LiH³⁺ at a bond length of 2: a moment bootstrap for the energy, and which identities to add

An electron moves around two fixed nuclei on the z axis: A, of charge 3, at z = −1, and B, of charge 1, at z = 1. Its distances are a from A and b from B. E is the ground-state energy. In atomic units, without the constant Coulomb energy between A and B,
  H = −∇²/2 + V, with V = −3/a − 1/b.
A large variational calculation gives E ≈ −5.00204 (computed), and the continuum starts at 0. The task is to prove a lower bound without a basis set.

The configurations are |a − b| ≤ 2 ≤ a + b. Let c = (a² + b² − 4)/(2ab), the cosine of the angle between the directions to A and B. The lowest state is unique and has no nodes, so it is a function of a and b. With Δ = ∇²,
  |∇a|² = 1, |∇b|² = 1, ∇a·∇b = c, Δa = 2/a, Δb = 2/b.

Let ψ be the lowest state, ⟨X⟩ the mean of X with weight |ψ|², and g = ∇ ln ψ. For any function f, ⟨f(H − E)⟩ = 0, which after integrating by parts reads
  ⟨f|g|²/2 + f(V − E) − Δf/4⟩ = 0.
For any vector field Y, integrating by parts gives
  ⟨Y·g + div Y/2⟩ = 0,
where div(h∇v) = ∇h·∇v + hΔv. Here Y and ∇f must stay bounded near the charges, have no jumps, and grow at most like a power, so that no boundary term is left. The bootstrap keeps a few of these identities, forgets that they come from a wave function, and allows any probability distribution of the configuration and of g that satisfies them. The bound is the lowest energy of any allowed distribution. An identity that this distribution already satisfies can't improve it alone. One that it violates may not either, if other distributions tie with it. To prove a bound, add the identities with multipliers, so that f and Y become sums. Completing the square in g gives
  ⟨f(V − E) − Δf/4 + div Y/2 − |Y|²/(2f)⟩ ≤ 0, provided that f ≥ 0.
So if the function in these brackets is nowhere negative with E₀ in place of E, then (E − E₀)⟨f⟩ ≥ 0, and E ≥ E₀. “Proved” means that this was verified rigorously for all configurations by Bernstein subdivision. Proved bounds are rounded down, and the gaps and their percentages come from the bounds and E as printed. Limits are for ε → 0⁺, and a vanishing probability can still add to a mean that is large there. The distributions are rounded, so they meet even the kept identities only to within about 3% of their terms.

Each round scans a list of 19 simple identities for single additions, taking each f with its matching Y. It also looks for groups, by adding all the identities up to some degree and, if they gain, dropping the least useful in turn. It sets aside additions that gain too little, are numerically doubtful, or would bring more than 6 new identities or 17 in all. Of the rest it keeps the one with the largest estimate of ln(old gap/new gap)/(n + 1), even if another has a better bound. Here n is the number of identities added, and the gap is to the computed E. Any other additions shown are picked afterwards, and only if their bounds are worse and don't nearly tie. The tests on the distributions also come afterwards, and play no part in the choice.

Start with (1), (2) and (3):
  (1) f = 1: ⟨|g|²⟩/2 − 3⟨1/a⟩ − ⟨1/b⟩ − E = 0.
  (2) Y = ∇a: ⟨∇a·g⟩ + ⟨1/a⟩ = 0.
  (3) Y = ∇b: ⟨∇b·g⟩ + ⟨1/b⟩ = 0.
With f = 1 and Y = 3∇a + ∇b, E ≥ −8 is proved, which leaves a gap of 3.0 to the computed E.
The allowed distribution with the lowest energy is about this one (computed), which no wave function has:
  probability 1 at a = 0.5, b = 2.5 (on the axis, on the side of A), with g = −3∇a − ∇b
  probability 3.6ε at a = 2 + ε, b = ε (at B), with g = −3∇a − ∇b
  probability 2ε at a = ε, b = 2 + ε (at A), with g = −3∇a − ∇b

Round 1. Some of the candidate identities, tested on this distribution with E = −8:
  (4) f = b: ⟨b|g|²⟩/2 − ⟨1/b⟩/2 − 1 − 3⟨b/a⟩ − E⟨b⟩ = 0.
    Here the left side is 20.0 − 2.0 − 1.0 − 27.0 + 20.0 ≈ 10.0.
  (5) Y = b∇a: ⟨b∇a·g⟩ + ⟨b/a⟩ + ⟨c⟩/2 = 0.
    Here the left side is −10.0 + 9.0 + 0.5 ≈ −0.5.
  (6) Y = b∇b: ⟨b∇b·g⟩ + 3/2 = 0.
    Here the left side is −10.0 + 1.5 ≈ −8.5.
  (7) f = a²b: ⟨a²b|g|²⟩/2 − ⟨a²/b⟩/2 − 3⟨b⟩/2 − ⟨a²⟩ − 3⟨ab⟩ − ⟨ac⟩ − E⟨a²b⟩ = 0.
    Here the left side is 5.00 − 7.25 − 3.75 − 0.25 − 3.75 − 0.50 + 5.00 ≈ −5.50.
  (8) Y = a²b∇a: ⟨a²b∇a·g⟩ + 2⟨ab⟩ + ⟨a²c⟩/2 = 0.
    Here the left side is −2.50 + 2.50 + 0.13 ≈ 0.13.
  (9) Y = a²b∇b: ⟨a²b∇b·g⟩ + 3⟨a²⟩/2 + ⟨abc⟩ = 0.
    Here the left side is −2.50 + 0.38 + 1.25 ≈ −0.87.
  (10) f = a: ⟨a|g|²⟩/2 − ⟨1/a⟩/2 − 3 − ⟨a/b⟩ − E⟨a⟩ = 0.
    Here the left side is 4.00 − 2.00 − 3.00 − 7.40 + 4.00 ≈ −4.40.
  (11) Y = a∇a: ⟨a∇a·g⟩ + 3/2 = 0.
    Here the left side is −2.00 + 1.50 ≈ −0.50.
  (12) Y = a∇b: ⟨a∇b·g⟩ + ⟨a/b⟩ + ⟨c⟩/2 = 0.
    Here the left side is −2.00 + 7.40 + 0.50 ≈ 5.90.
  (13) f = b²: ⟨b²|g|²⟩/2 − 3/2 − 3⟨b²/a⟩ − ⟨b⟩ − E⟨b²⟩ = 0.
    Here the left side is 50.0 − 1.5 − 61.5 − 2.5 + 50.0 ≈ 34.5.
  (14) Y = b²∇a: ⟨b²∇a·g⟩ + ⟨b²/a⟩ + ⟨bc⟩ = 0.
    Here the left side is −25.0 + 20.5 + 2.5 ≈ −2.0.
  (15) Y = b²∇b: ⟨b²∇b·g⟩ + 2⟨b⟩ = 0.
    Here the left side is −25.0 + 5.0 ≈ −20.0.
Adding identities to those kept so far would give (computed):
  (4), (5) and (6): E ≥ −5.12
  (7), (8) and (9): no gain (meaning under about 1% of what is left to gain)
  (10), (11) and (12): E ≥ −5.33
  (13), (14) and (15): E ≥ −5.45
Keep (4), (5) and (6). Leaving one of them out would give, for example (computed):
  (4) and (6) alone: no gain
With f = 1 + 3.814b and Y = (13b − 0.03)∇a + (3.81 − 0.8b)∇b, E ≥ −5.119 is proved, which leaves a gap of 0.12.
The allowed distribution with the lowest energy is about this one (computed), which no wave function has:
  probability 0.579 at a = 3.17, b = 1.17 (on the axis, on the side of B), with g = −2.78∇a − 0.53∇b
  probability 0.39 at a = 0.142, b = 1.858 (between A and B, on the side of A), with g = −2.98∇a − 0.29∇b
  probability 0.031 at a = 1.84, b = 0.16 (between A and B, on the side of B), with g = −1.27∇a − 2.29∇b
  probability 0.38ε at a = 1/ε, b = 1/ε + 2 (far away, on the axis, on the side of A), with g = −3.41∇a + 0.21∇b

Round 2. Some of the candidate identities, tested on this distribution with E = −5.119:
  (11) as above.
    Here the left side is −7.38 + 1.50 ≈ −5.88.
  (12) as above.
    Here the left side is −7.20 + 1.96 + 0.08 ≈ −5.16.
Adding identities to those kept so far would give (computed):
  (11): E ≥ −5.060
  (12): E ≥ −5.074
Keep (11). With f = 1 + 2.49b and Y = (1.157 − 0.1a + 8.4b)∇a + (2.48 − 0.44b)∇b, E ≥ −5.062 is proved, which leaves a gap of 0.060.
The allowed distribution with the lowest energy is about this one (computed), which no wave function has:
  probability 0.842 at a = 0.48, b = 2.08 (on the side of A), with g = −3.01∇a − 0.25∇b
  probability 0.093 at a = 0.08, b = 1.92 (between A and B, on the side of A), with g = −2.99∇a − 0.28∇b
  probability 0.035 at a = 1.875, b = 0.125 (between A and B, on the side of B), with g = −1.54∇a − 1.85∇b
  probability 0.03 at a = 2.5, b = 0.5 (on the axis, on the side of B), with g = −2.27∇a − 1.01∇b

Round 3. Some of the candidate identities, tested on this distribution with E = −5.062:
  (13) as above.
    Here the left side is 18.7 − 1.5 − 35.6 − 1.9 + 20.2 ≈ −0.1.
  (14) as above.
    Here the left side is −12.2 + 11.9 + 0.3 ≈ 0.0.
  (15) as above.
    Here the left side is −3.06 + 3.90 ≈ 0.84.
  (16) f = ab: ⟨ab|g|²⟩/2 − ⟨a/b⟩/2 − ⟨b/a⟩/2 − ⟨a⟩ − 3⟨b⟩ − ⟨c⟩/2 − E⟨ab⟩ = 0.
    Here the left side is 4.27 − 0.44 − 2.94 − 0.55 − 5.85 − 0.07 + 4.56 ≈ −1.02.
  (17) Y = ab∇a: ⟨ab∇a·g⟩ + 3⟨b⟩/2 + ⟨ac⟩/2 = 0.
    Here the left side is −2.75 + 2.92 + 0.06 ≈ 0.23.
  (18) Y = ab∇b: ⟨ab∇b·g⟩ + 3⟨a⟩/2 + ⟨bc⟩/2 = 0.
    Here the left side is −1.00 + 0.83 + 0.16 ≈ −0.01.
  (10) as above.
    Here the left side is 2.36 − 1.47 − 3.00 − 0.87 + 2.80 ≈ −0.18.
  (12) as above.
    Here the left side is −0.686 + 0.873 + 0.068 ≈ 0.255.
Adding identities to those kept so far would give (computed):
  (16), (17) and (18): E ≥ −5.059
  (10) and (12): E ≥ −5.046
  (13), (14) and (15): E ≥ −5.031
Keep (13), (14) and (15). Leaving one of them out would give, for example (computed):
  (13) and (14) alone: no gain
  (13) and (15) alone: E ≥ −5.034
With f = 1 + 1.063b + 0.01b² and Y = (1.463 − 0.03a + 4.4b − 0.19b²)∇a + (1.547 − 0.74b + 0.16b²)∇b, E ≥ −5.032 is proved, which leaves a gap of 0.030.
The allowed distribution with the lowest energy is about this one (computed), which no wave function has:
  probability 0.424 at a = 0.474, b = 1.907 (on the side of A), with g = −2.99∇a − 0.23∇b
  probability 0.32 at a = 0.4, b = 2.4 (on the axis, on the side of A), with g = −3.02∇a − 0.19∇b
  probability 0.21 at a = 0.165, b = 1.835 (between A and B, on the side of A), with g = −2.98∇a − 0.24∇b
  probability 0.038 at a = 3, b = 1 (on the axis, on the side of B), with g = −2.69∇a − 0.47∇b
  probability 0.006 at a = 2.3, b = 0.3 (on the axis, on the side of B), with g = −2.04∇a − 1.01∇b
  probability 0.002 at a = 1.96, b = 0.04 (between A and B, on the side of B), with g = −1.52∇a − 1.46∇b
  probability 0.0087ε² at a = 1/ε + 2, b = 1/ε (far away, on the axis, on the side of B), with g = 19∇a − 16∇b

Round 4. Some of the candidate identities, tested on this distribution with E = −5.032:
  (10) as above.
    Here the left side is 2.32 − 1.49 − 3.00 − 0.44 + 2.49 ≈ −0.12.
  (17) as above.
    Here the left side is −2.65 + 3.00 + 0.10 ≈ 0.45.
  (16) as above.
    Here the left side is 4.15 − 0.22 − 2.99 − 0.50 − 6.01 − 0.06 + 4.43 ≈ −1.20.
  (18) as above.
    Here the left side is −1.16 + 0.74 + 0.18 ≈ −0.24.
Adding identities to those kept so far would give (computed):
  (10): E ≥ −5.0214
  (17): E ≥ −5.0286
  (16), (17) and (18): E ≥ −5.0242
Keep (10). With f = 1 − 0.23a + 0.432b + 0.004b² and Y = (2.1255 − 0.707a + 1.9b − 0.1b²)∇a + (0.763 − 0.406b + 0.09b²)∇b, E ≥ −5.022 is proved, which leaves a gap of 0.020.
The allowed distribution with the lowest energy is about this one (computed), which no wave function has:
  probability 0.719 at a = 0.403, b = 1.87 (on the side of A), with g = −2.92∇a − 0.18∇b
  probability 0.19 at a = 0.18, b = 2.18 (on the axis, on the side of A), with g = −2.95∇a − 0.16∇b
  probability 0.066 at a = 0.8, b = 2.8 (on the axis, on the side of A), with g = −2.96∇a − 0.16∇b
  probability 0.025 at a = 5.1, b = 3.1 (on the axis, on the side of B), with g = −2.86∇a − 0.31∇b
  probability 0.006ε² at a = 1/ε + 2, b = 1/ε (far away, on the axis, on the side of B), with g = 25∇a − 22.5∇b

Round 5. Some of the candidate identities, tested on this distribution with E = −5.022:
  (12) as above.
    Here the left side is −0.536 + 0.231 + 0.059 ≈ −0.246.
  (16) as above.
    Here the left side is 5.34 − 0.12 − 2.94 − 0.50 − 6.06 − 0.06 + 5.85 ≈ 1.51.
  (19) Y = a²∇a: ⟨a²∇a·g⟩ + 2⟨a⟩ = 0.
    Here the left side is −2.53 + 1.01 ≈ −1.52.
  (17) as above.
    Here the left side is −3.49 + 3.03 + 0.07 ≈ −0.39.
  (18) as above.
    Here the left side is −1.67 + 0.76 + 0.19 ≈ −0.72.
Adding identities to those kept so far would give (computed):
  (17): E ≥ −5.0203
  (12), (16), (17) and (19): E ≥ −5.0085
  (18): E ≥ −5.0209
  (12): E ≥ −5.0211
  (19): E ≥ −5.0209
Keep (12), (16), (17) and (19). Leaving one of them out would give, for example (computed):
  (12), (16) and (19) alone: E ≥ −5.0178
  (12), (16) and (17) alone: E ≥ −5.0140
With f = 1 − 0.35a + 0.271b + 0.166ab − 0.085b² and Y = (2.75752 − 1.15a + 1.02b − 0.05a² + 0.55ab − 0.3b²)∇a + (0.2541 + 0.24a − 0.177b + 0.017b²)∇b, E ≥ −5.0088 is proved, which leaves a gap of 0.0068.
One more round was tried, but did not end in a better proved bound.

With 15 identities, the gap is 0.23% of the first one, and 0.14% of the binding energy.